Is the ground state in a magnetic field rotationally symmetric?

(a) A particle in the plane has H = −∇² − BL + B²r²/4 + v, with L its angular momentum, B = 3 and v = r/4 + 2/r². Let E(m) be its lowest energy with L = m. Without a field the ground state has m = 0. Prove or refute that it still has.
(b) As in (a), with v = 2r + 2/r².

Bounds are rounded outwards (lower ones down, upper ones up). Differences and percentages come from the rounded numbers as printed.

(a) For ψ = rᵐe^(imθ)f(r) with m ≥ 0, f is a radial function in 2m + 2 dimensions with V = v + B²r²/4 − mB, and E(−m) = E(m) + 2mB.

For m = 5, V = 9r²/4 + r/4 − 15 + 2/r². Take f = φ = r⁶ e^(−6r), so that f′/φ = 6/r − 6. Averaging over the normalized φ², ⟨rⁿ⁺¹⟩/⟨rⁿ⟩ = (n + 24)/12, so ⟨1/r²⟩ = 72/253, ⟨1/r⟩ = 12/23, ⟨r⟩ = 2 and ⟨r²⟩ = 25/6. Then
  kinetic = ⟨36 − 72/r + 36/r²⟩ = 36 − 864/23 + 2592/253 = 2196/253
  potential = ⟨9r²/4 + r/4 − 15 + 2/r²⟩ = 75/8 + 1/2 − 15 + 144/253 = −9221/2024
and E(5) ≤ 2196/253 − 9221/2024 = 8347/2024 < 4.13.

For m = 0, V = 9r²/4 + r/4 + 2/r². For real W(r), integrating ‖ψ′ + Wψ‖² by parts gives H = A†A + U, with A = d/dr + W and U = V + div W − W², where div W = W′ + W/r (it is enough to treat ψ that vanish near r = 0). As A†A ≥ 0, E(0) ≥ inf U, and a number lies under U if the difference can be written with no negative term. With W = ar, U = (9/4 − a²)r² + r/4 + 2a + 2/r², and inf U is largest near a = 0.888. For W = r,
  div W = 2 and W² = r²
  U = 5r²/4 + r/4 + 2 + 2/r²
  r²(U − 21/4) = 5r⁴/4 + r³/4 − 13r²/4 + 2 = r(r − 1)²(5r/4 + 11/4) + (r − 11/8)² + 7/64 ≥ 0
so E(0) ≥ 21/4 = 5.25.

So the claim is false. Uncertified, the levels for m = 0 to 5 are 7.542, 5.517, 4.713, 4.360, 4.183 and 4.085. The proved E(0) − E(5) ≥ 5.25 − 4.13 = 1.12 is 32% of the numerical difference.

(b) For m = 3, V = 9r²/4 + 2r − 9 + 2/r². Take f = φ = r⁴ e^(−5r), so that f′/φ = 4/r − 5. Averaging over the normalized φ², ⟨rⁿ⁺¹⟩/⟨rⁿ⟩ = (n + 16)/10, so ⟨1/r²⟩ = 10/21, ⟨1/r⟩ = 2/3, ⟨r⟩ = 8/5 and ⟨r²⟩ = 68/25. Then
  kinetic = ⟨25 − 40/r + 16/r²⟩ = 25 − 80/3 + 160/21 = 125/21
  potential = ⟨9r²/4 + 2r − 9 + 2/r²⟩ = 153/25 + 16/5 − 9 + 20/21 = 668/525
and E(3) ≤ 125/21 + 668/525 = 3793/525 < 7.225.

For m = 0, V = 9r²/4 + 2r + 2/r². With W = ar, U = (9/4 − a²)r² + 2r + 2a + 2/r², and inf U is largest near a = 1.04. For W = 13r/12,
  div W = 13/6 and W² = 169r²/144
  U = 155r²/144 + 2r + 13/6 + 2/r²
  r²(U − 181/25) = 155r⁴/144 + 2r³ − 761r²/150 + 2 = (r − 1)²(155r²/144 + 299r/72 + 13/144) + (1859/900)(r − 25/26)² ≥ 0
so E(0) ≥ 181/25 = 7.24.

So the claim is false. Uncertified, the levels for m = 0 to 5 are 9.5586, 7.6797, 7.1760, 7.1463, 7.2779 and 7.4701. The proved E(0) − E(3) ≥ 7.24 − 7.225 = 0.015 is 0.62% of the numerical difference.